Two bosons in a one-dimensional trap with a point barrier

Two identical bosons A of mass 1 move on a continuous line, each in a harmonic trap with ħ = ω = 1, at whose centre sits a fixed point barrier B. Pairs repel by gδ(x − x′), with g(AA) = 3 and g(AB) = 5. E is the third level of even parity.

Bounds are rounded outwards (lower ones down, upper ones up). Gaps come from the printed numbers.

In mass-scaled coordinates this is a plane oscillator, where a pair of reduced mass μ makes a δ line of strength γ = g√μ: 3√(1/2) = 2.1213 for AA and 5√1 = 5.0000 for AB. Each ordering fills a wedge of angle φ, with cos²φ = (1/2) × 1/1² = 1/2 (45.00°) for AAB and φ = 90° for ABA. Free levels are 1, 3, 3, 5, 5, 5, 7, 7, …, and hard cores on all three pairs give 3 + 180°/90.00° in ABA, so 3 ≤ E ≤ 5.

In the free states with (2, 0) and (0, 2) quanta along and across AA, √π V = 2.1213 × [[1, 0], [0, 1/2]] + 2 × 5.0000 × [[3/8, 3/8], [3/8, 3/8]] ≈ [[5.871, 3.750], [3.750, 4.811]], with eigenvalues 1.554 and 9.128, so first order estimates 3 + 9.128/√π = 8.150, beyond even the hard-core value.

Weinstein weakens each line by letting it act on only n Hermite modes. With G their free resolvent, each negative eigenvalue of 1/γ + G(ε) is a level lifted above ε. Take ε = 4.21 and the mode exp(−x²/2), which leaves 3.71 for the motion across. On one line G = Γ(−1.605)/2Γ(−1.105) = 0.12514. Between lines √π G = Σⱼ C(2j, j) 4⁻ʲ cos²ʲφ/(2j + 1 − ε):
AA and AB: −1/3.21 − (1/4)/1.21 + (3/32)/0.79 + (5/128)/2.79 + (35/2048)/4.79 + …, so the whole series gives G = −0.21445
AB and the other AB: −1/3.21, so G = −0.17576.
On AA and the normalized sum of the AB modes (whose coupling to AA gains √2), 1/γ + G = [[0.47140 + 0.12514, −0.30328], [−0.30328, 0.20000 + 0.12514 − 0.17576]], with eigenvalues −0.0038 and 0.750. Of three free levels under 4.21, two can stay, so E ≥ 4.21. At 4.26, [[0.629, −0.286], [−0.286, 0.184]] lifts zero of three, too few.

Rayleigh–Ritz with polynomials in each wedge's polar coordinates gives upper bounds. Gaps are relative to the shift from 3, about 1.71.
n | trial functions | lower | upper | gap | time
1 | hard cores | 4.21 | 5.00 | 46% | 80 ms
2 | hard cores | 4.28 | 5.00 | 42% | 80 ms
4 | 45 | 4.683 | 4.706 | 1.3% | 0.11 s
8 | 91 | 4.7013 | 4.7052 | 0.23% | 0.16 s
16 | 191 | 4.70418 | 4.70512 | 0.055% | 0.26 s
32 | 305 | 4.70484 | 4.70512 | 0.016% | 0.74 s
So 4.70484 ≤ E ≤ 4.70512. Eight modes give 4.491 without AA (whose trial ⟨V⟩ is 0.044) and 3.599 without AB (whose trial ⟨V⟩ is 0.281).

The same methods enclose the other low levels of this symmetry.
level | free | bounds (lower at n = 8) | all cores hard
lowest | 1 | [2.7641, 2.7653] | 1 + 180°/90.00° ≈ 3.000 in ABA
second | 3 | [3.85768, 3.85788] | 1 + 180°/45.00° ≈ 5.000 in AAB
fourth | 5 | [5.75901, 5.75966] | 3 + 180°/45.00° ≈ 7.000 in AAB
fifth | 5 | [6.62125, 6.62208] | 5 + 180°/90.00° ≈ 7.000 in ABA
sixth | 5 | [6.6471, 6.6551] | 1 + 540°/90.00° ≈ 7.000 in ABA

Scaling all couplings:
g(AA), g(AB) | lower at n = 16 | upper
0.3, 0.5 | 3.453265 | 3.453357
1.5, 2.5 | 4.3809 | 4.3820
6, 10 | 4.85899 | 4.85967
30, 50 | 4.97175 | 4.97223